A lower bound worked in full for 1,4-diazabutadiene (HNCHCHNH), (4e, 4o)

The model geometry is planar C2h, with these bond lengths in Å: C1–N1, C2–N2 1.26; C1–C2 1.48; N1–H1, N2–H4 1.02; C1–H2, C2–H3 1.09. Angles: N1–C1–C2 127°, H2–C1–C2 116°, H1–N1–C1 115°. Dihedrals: N1–C1–C2–N2 180°, H1–N1–C1–C2 0°. H is the Coulomb Hamiltonian of 4 electrons in the 4 natural orbitals of a ¹Ag CASSCF/cc-pVDZ solution, with 13 inner orbitals (7 ag, 6 bu) kept full.

Orbitals (C2h labels; main atomic weights):
1 (au): π(C–N, C–C); C 2p 58%, N 2p 42%
2 (bg): π(C–N); N 2p 66%, C 2p 33%
3 (au): π*(C–N); N 2p 58%, C 2p 42%
4 (bg): π*(C–N, C–C); C 2p 66%, N 2p 33%

With E_pq = Σ_σ a†_pσ a_qσ, and leaving out the constant energy of the nuclei and inner orbitals, H = Σ h_pq E_pq + ½ Σ (pq|rs)(E_pq E_rs − δ_qr E_ps). The integrals below, rounded to whole millihartrees (mEh), define this finite model, whose lower bounds say nothing about the continuum. Those not related to them by permutation symmetry are zero.
h₁₁ = −1428, h₂₂ = −1336, h₃₃ = −1121, h₄₄ = −978, h₁₃ = 45, h₂₄ = 15
(11|11) = 359, (22|22) = 361, (33|33) = 383, (44|44) = 399, (11|22) = 350, (11|33) = 360, (11|44) = 371, (22|33) = 363, (22|44) = 361, (33|44) = 381
(12|12) = 145, (13|13) = 84, (14|14) = 69, (23|23) = 98, (24|24) = 78, (34|34) = 150
(11|13) = −18, (11|24) = −16, (12|14) = 4, (12|23) = 75, (12|34) = 140, (13|22) = 23, (13|24) = 78, (13|33) = 11, (13|44) = −22, (14|23) = 65, (14|34) = −1, (22|24) = 20, (23|34) = 71, (24|33) = 15, (24|44) = −21

Enclose its lowest singlet energy E by a trial state and a certificate short enough to check.

Energy bounds are rounded outwards (lower ones down, upper ones up), and floors on eigenvalues and the certificate's constant are rounded down. Gaps come from the printed energies.

The determinant Φ with occupations |2200⟩ has E₀ = 2h₁₁ + 2h₂₂ + (11|11) + (22|22) + 4(11|22) − 2(12|12) = −3698. These orthogonal functions have its spin:
E₃₂²Φ/2, with coupling to Φ (23|23) = 98, lies −2h₂₂ + 2h₃₃ − (22|22) + (33|33) − 4(11|22) + 4(11|33) + 2(12|12) − 2(13|13) = 614 above it
E₃₁E₄₂Φ, with squared norm 4 and coupling to Φ 4(13|24) − 2(14|23) = 182
E₄₁²Φ/2, with coupling to Φ (14|14) = 69
E₃₁²Φ/2, with coupling to Φ (13|13) = 84
E₄₂²Φ/2, with coupling to Φ (24|24) = 78
On Φ and these, H − E₀ has the lower triangle [0; 98, 614; 182, −410, 3808; 69, 0, −410, 1118; 84, 145, 32, 150, 784; 78, 150, 32, 145, 0, 990]. The coefficients 1, −0.17, −0.07, −0.07, −0.06, −0.04 give E ≤ −3698 − 44.7496/1.0586 ≤ −3740.27. Full CI, which is numerically exact, gives E ≤ −3764.119, so the correlation energy E₀ − E is 66.119 mEh.

On 4 electrons, H is a sum over pairs of K = (h + h′)/3 + v, where h and h′ act on the pair's two electrons and v is their repulsion. A singlet has on average 3 singlet and 3 triplet pairs. Each costs at least K's lowest eigenvalue for its spin (the D condition). The normalized pair 11 has 2×(−1428)/3 + 359 = −593.0, and 12 has (−1428 − 1336)/3 + 350 ± 145. Here are K's blocks, as rounded lower triangles, each with a floor on its eigenvalues that was proved by exact elimination.
Singlet 11, 13, 22, 24, 33, 44: [−593.0; −4.2, −405.7; 145.0, 106.1, −529.7; 5.7, 205.0, 35.4, −332.3; 84.0, 36.8, 98.0, 100.4, −364.3; 69.0, −1.4, 78.0, −22.6, 150.0, −253.0] ≥ −728.9
Singlet 12, 14, 23, 34: [−426.3; −7.0, −362.0; 113.0, 218.0, −358.0; 143.0, −8.0, 91.0, −168.7] ≥ −618.0
Triplet 12, 14, 23, 34: [−716.3; −15.0, −500.0; 37.0, 62.0, −554.0; 13.0, −6.0, 51.0, −468.7] ≥ −728.1
Triplet 13, 24: [−573.7; 75.0, −488.3] ≥ −617.4
So E ≥ −3×728.9 − 3×728.1 = −4371.0, a gap of 918% of the correlation energy.

Holes give the Q condition. The full shell has the Fock elements F₁₁ = −1428 + 359 + 2×350 − 145 + 2×360 − 84 + 2×371 − 69 = 795, F₂₂ = −1336 + 361 + 2×350 − 145 + 2×363 − 98 + 2×361 − 78 = 852, F₃₃ = −1121 + 383 + 2×360 − 84 + 2×363 − 98 + 2×381 − 150 = 1138, F₄₄ = −978 + 399 + 2×371 − 69 + 2×361 − 78 + 2×381 − 150 = 1350, F₁₃ = −34 and F₂₄ = −63, and the energy tr(h + F) = −728. Its 4 holes have −F for h and the same repulsion, and form 3 singlet and 3 triplet pairs.
Singlet 11, 13, 22, 24, 33, 44: [−171.0; −9.4, −200.3; 145.0, 106.1, −207.0; 5.7, 205.0, 58.0, −295.0; 84.0, 31.6, 98.0, 100.4, −375.7; 69.0, −1.4, 78.0, 0, 150.0, −501.0] ≥ −613.0
Singlet 12, 14, 23, 34: [−54.0; 9.0, −275.0; 109.3, 218.0, −202.3; 143.0, −11.7, 107.0, −298.3] ≥ −493.2
Triplet 12, 14, 23, 34: [−344.0; 1.0, −413.0; 40.7, 62.0, −398.3; 13.0, −9.7, 35.0, −598.3] ≥ −606.7
Triplet 13, 24: [−368.3; 75.0, −451.0] ≥ −495.4
So E ≥ −728 − 3×613.0 − 3×606.7 = −4387.1, a gap of 942%.

Subtracting squares first does better. Let γ_pq = ⟨E_pq⟩ and Γ_pq,rs = Σ_στ ⟨a†_pσ a†_qτ a_sτ a_rσ⟩ = Γ_qp,sr = Γ_rs,pq in a real state, so that ⟨H⟩ = Σ h_pq γ_pq + ½ Σ (pr|qs) Γ_pq,rs. ‖B‖² is ⟨B†B⟩ summed over any spin components, P†_pq = a†_p↑a†_q↓ + a†_q↑a†_p↓ (one term if p = q), and T†_pq creates a normalized triplet pair.
s₁ = ‖P†₁₂ + 0.45P†₂₃ + 0.21P†₃₄‖² = 2.4932 − γ₁₁ − 1.2025γ₂₂ − 0.2466γ₃₃ − 0.0441γ₄₄ − 0.9γ₁₃ − 0.189γ₂₄ + Γ₁₂,₁₂ + Γ₁₂,₂₁ + 0.2025Γ₂₃,₂₃ + 0.2025Γ₂₃,₃₂ + 0.0441Γ₃₄,₃₄ + 0.0441Γ₃₄,₄₃ + 0.9Γ₁₂,₂₃ + 0.9Γ₁₂,₃₂ + 0.42Γ₁₂,₃₄ + 0.42Γ₁₂,₄₃ + 0.189Γ₂₃,₃₄ + 0.189Γ₂₃,₄₃
s₂ = ‖P†₁₁ + 0.75P†₂₂ + 0.23P†₃₃ + 0.17P†₄₄‖² = 1.6443 − γ₁₁ − 0.5625γ₂₂ − 0.0529γ₃₃ − 0.0289γ₄₄ + 0.5Γ₁₁,₁₁ + 0.28125Γ₂₂,₂₂ + 0.02645Γ₃₃,₃₃ + 0.01445Γ₄₄,₄₄ + 0.75Γ₁₁,₂₂ + 0.23Γ₁₁,₃₃ + 0.17Γ₁₁,₄₄ + 0.1725Γ₂₂,₃₃ + 0.1275Γ₂₂,₄₄ + 0.0391Γ₃₃,₄₄
s₃ = ‖T†₁₃ + 0.5T†₂₄‖² = 3.75 − 1.5γ₁₁ − 0.375γ₂₂ − 1.5γ₃₃ − 0.375γ₄₄ + 0.5Γ₁₃,₁₃ − 0.5Γ₁₃,₃₁ + 0.125Γ₂₄,₂₄ − 0.125Γ₂₄,₄₂ + 0.5Γ₁₃,₂₄ − 0.5Γ₁₃,₄₂
s₄ = ‖P†₁₃ + 0.68P†₂₄ + 0.55P†₂₂ + 0.11P†₃₃‖² = 3.2394 − γ₁₁ − 0.7649γ₂₂ − 1.0121γ₃₃ − 0.4624γ₄₄ − 0.22γ₁₃ − 0.748γ₂₄ + Γ₁₃,₁₃ + Γ₁₃,₃₁ + 0.15125Γ₂₂,₂₂ + 0.4624Γ₂₄,₂₄ + 0.4624Γ₂₄,₄₂ + 0.00605Γ₃₃,₃₃ + 1.1Γ₁₃,₂₂ + 1.36Γ₁₃,₂₄ + 0.22Γ₁₃,₃₃ + 1.36Γ₁₃,₄₂ + 0.748Γ₂₂,₂₄ + 0.0605Γ₂₂,₃₃ + 0.1496Γ₂₄,₃₃
s₅ = ‖P†₁₁ + 0.71P†₁₃ + 0.09P†₄₄‖² = 2.0163 − 1.5041γ₁₁ − 0.5041γ₃₃ − 0.0081γ₄₄ − 1.42γ₁₃ + 0.5Γ₁₁,₁₁ + 0.5041Γ₁₃,₁₃ + 0.5041Γ₁₃,₃₁ + 0.00405Γ₄₄,₄₄ + 1.42Γ₁₁,₁₃ + 0.09Γ₁₁,₄₄ + 0.1278Γ₁₃,₄₄
s₆ = ‖P†₂₃ − 0.43P†₁₂ − 0.07P†₃₄‖² = 2.3796 − 0.1849γ₁₁ − 1.1849γ₂₂ − 1.0049γ₃₃ − 0.0049γ₄₄ + 0.86γ₁₃ + 0.14γ₂₄ + 0.1849Γ₁₂,₁₂ + 0.1849Γ₁₂,₂₁ + Γ₂₃,₂₃ + Γ₂₃,₃₂ + 0.0049Γ₃₄,₃₄ + 0.0049Γ₃₄,₄₃ − 0.86Γ₁₂,₂₃ − 0.86Γ₁₂,₃₂ + 0.0602Γ₁₂,₃₄ + 0.0602Γ₁₂,₄₃ − 0.14Γ₂₃,₃₄ − 0.14Γ₂₃,₄₃
s₇ = ‖E₂₃ + 0.47E₁₂ + 0.26E₄₃ + 0.19E₃₂‖² = 0.257γ₂₂ + 1.0676γ₃₃ + 0.2209Γ₁₂,₂₁ + 1.0361Γ₂₃,₃₂ + 0.0676Γ₃₄,₄₃ + 0.1786Γ₁₂,₂₃ + 0.94Γ₁₃,₂₂ + 0.2444Γ₁₃,₂₄ + 0.38Γ₂₂,₃₃ + 0.52Γ₂₃,₃₄ + 0.0988Γ₂₄,₃₃
s₈ = ‖E₂₄ + 0.59E₁₃ + 0.23E₃₁ + 0.18E₄₂‖² = 0.0529γ₁₁ + 0.0324γ₂₂ + 0.3481γ₃₃ + γ₄₄ + 0.401Γ₁₃,₃₁ + 1.0324Γ₂₄,₄₂ + 0.2714Γ₁₁,₃₃ + 0.6724Γ₁₂,₃₄ + 1.2628Γ₁₄,₃₂ + 0.36Γ₂₂,₄₄

In ⟨H⟩ − 145.7s₁ − 182s₂ − 83.7s₃ − 86s₄ − 37s₅ − 6.2s₆ − 44s₇ − 37s₈, these coefficients change:
constant: −2.4932×145.7 − 1.6443×182 − 3.75×83.7 − 3.2394×86 − 2.0163×37 − 2.3796×6.2 ≥ −1344.35
γ₁₁: −1428 + 145.7 + 182 + 1.5×83.7 + 86 + 1.5041×37 + 0.1849×6.2 − 0.0529×37 ≈ −833.91
γ₂₂: −1336 + 1.2025×145.7 + 0.5625×182 + 0.375×83.7 + 0.7649×86 + 1.1849×6.2 − 0.257×44 − 0.0324×37 ≈ −966.41
γ₃₃: −1121 + 0.2466×145.7 + 0.0529×182 + 1.5×83.7 + 1.0121×86 + 0.5041×37 + 1.0049×6.2 − 1.0676×44 − 0.3481×37 ≈ −897.82
γ₄₄: −978 + 0.0441×145.7 + 0.0289×182 + 0.375×83.7 + 0.4624×86 + 0.0081×37 + 0.0049×6.2 − 37 ≈ −931.83
γ₁₃: 90 + 0.9×145.7 + 0.22×86 + 1.42×37 − 0.86×6.2 ≈ 287.26
γ₂₄: 30 + 0.189×145.7 + 0.748×86 − 0.14×6.2 ≈ 121
Γ₁₁,₁₁: 179.5 − 0.5×182 − 0.5×37 = 70
Γ₁₂,₁₂: 350 − 145.7 − 0.1849×6.2 ≈ 203.15
Γ₁₂,₂₁: 145 − 145.7 − 0.1849×6.2 − 0.2209×44 ≈ −11.57
Γ₁₃,₁₃: 360 − 0.5×83.7 − 86 − 0.5041×37 ≈ 213.5
Γ₁₃,₃₁: 84 + 0.5×83.7 − 86 − 0.5041×37 − 0.401×37 ≈ 6.36
Γ₂₂,₂₂: 180.5 − 0.28125×182 − 0.15125×86 ≈ 116.31
Γ₂₃,₂₃: 363 − 0.2025×145.7 − 6.2 ≈ 327.3
Γ₂₃,₃₂: 98 − 0.2025×145.7 − 6.2 − 1.0361×44 ≈ 16.71
Γ₂₄,₂₄: 361 − 0.125×83.7 − 0.4624×86 ≈ 310.77
Γ₂₄,₄₂: 78 + 0.125×83.7 − 0.4624×86 − 1.0324×37 ≈ 10.5
Γ₃₃,₃₃: 191.5 − 0.02645×182 − 0.00605×86 ≈ 186.17
Γ₃₄,₃₄: 381 − 0.0441×145.7 − 0.0049×6.2 ≈ 374.54
Γ₃₄,₄₃: 150 − 0.0441×145.7 − 0.0049×6.2 − 0.0676×44 ≈ 140.57
Γ₄₄,₄₄: 199.5 − 0.01445×182 − 0.00405×37 ≈ 196.72
Γ₁₁,₁₃: −36 − 1.42×37 = −88.54
Γ₁₁,₂₂: 145 − 0.75×182 = 8.5
Γ₁₁,₃₃: 84 − 0.23×182 − 0.2714×37 ≈ 32.1
Γ₁₁,₄₄: 69 − 0.17×182 − 0.09×37 = 34.73
Γ₁₂,₂₃: 150 − 0.9×145.7 + 0.86×6.2 − 0.1786×44 ≈ 16.34
Γ₁₂,₃₂: 46 − 0.9×145.7 + 0.86×6.2 ≈ −79.8
Γ₁₂,₃₄: 156 − 0.42×145.7 − 0.0602×6.2 − 0.6724×37 ≈ 69.55
Γ₁₂,₄₃: 130 − 0.42×145.7 − 0.0602×6.2 ≈ 68.43
Γ₁₃,₂₂: 150 − 1.1×86 − 0.94×44 = 14.04
Γ₁₃,₂₄: 280 − 0.5×83.7 − 1.36×86 − 0.2444×44 ≈ 110.44
Γ₁₃,₃₃: 22 − 0.22×86 = 3.08
Γ₁₃,₄₂: 130 + 0.5×83.7 − 1.36×86 = 54.89
Γ₁₃,₄₄: −2 − 0.1278×37 ≈ −6.73
Γ₁₄,₃₂: 156 − 1.2628×37 ≈ 109.28
Γ₂₂,₂₄: 40 − 0.748×86 ≈ −24.33
Γ₂₂,₃₃: 98 − 0.1725×182 − 0.0605×86 − 0.38×44 ≈ 44.68
Γ₂₂,₄₄: 78 − 0.1275×182 − 0.36×37 ≈ 41.48
Γ₂₃,₃₄: 142 − 0.189×145.7 + 0.14×6.2 − 0.52×44 ≈ 92.45
Γ₂₃,₄₃: 30 − 0.189×145.7 + 0.14×6.2 ≈ 3.33
Γ₂₄,₃₃: 142 − 0.1496×86 − 0.0988×44 ≈ 124.79
Γ₃₃,₄₄: 150 − 0.0391×182 ≈ 142.88
Sharing each, unrounded, among its equal moments gives new integrals, and a new K.
Singlet 11, 13, 22, 24, 33, 44: [−415.94; 5.10, −357.38; 8.50, 9.93, −411.66; 5.66, 82.66, 11.32, −311.48; 32.10, 69.89, 44.68, 88.24, −226.22; 34.73, −4.76, 41.48, −1.18, 142.88, −227.78] ≥ −423.26
Singlet 12, 14, 23, 34: [−408.52; 8.17, −148.58; 16.15, 194.64, −277.41; 68.99, 24.88, 68.06, −94.77] ≥ −423.28
Triplet 12, 14, 23, 34: [−385.39; 0.17, −286.58; 0.19, 85.36, −310.82; 0.56, 26.88, 24.39, −375.91] ≥ −385.59
Triplet 13, 24: [−370.11; 27.77, −332.47] ≥ −384.84
So E ≥ −1344.35 − 3×423.28 − 3×385.59 = −3770.96, a gap of 10%, and with the short trial state −3770.96 ≤ E ≤ −3740.27.

What each square buys, with the weights optimized afresh each time:
square | E ≥ with those up to it | E ≥ with all but it
s₁ | −4061 | −4039
s₂ | −3901.5 | −4022
s₃ | −3855.3 | −3837.7
s₄ | −3809.3 | −3818.3
s₅ | −3798.0 | −3799.3
s₆ | −3790.9 | −3771.7
s₇ | −3787.4 | −3790.6
s₈ | −3770.4 | −3787.4

A semidefinite program over all squares of aa, a†a† and a†a (DQG) certifies −3764.882 (a gap of 1.2%, in 0.03 s). Adding T1 and T2′, the sums of two squares of cubic operators whose three-electron terms cancel, gives −3764.120 (exact but for rounding).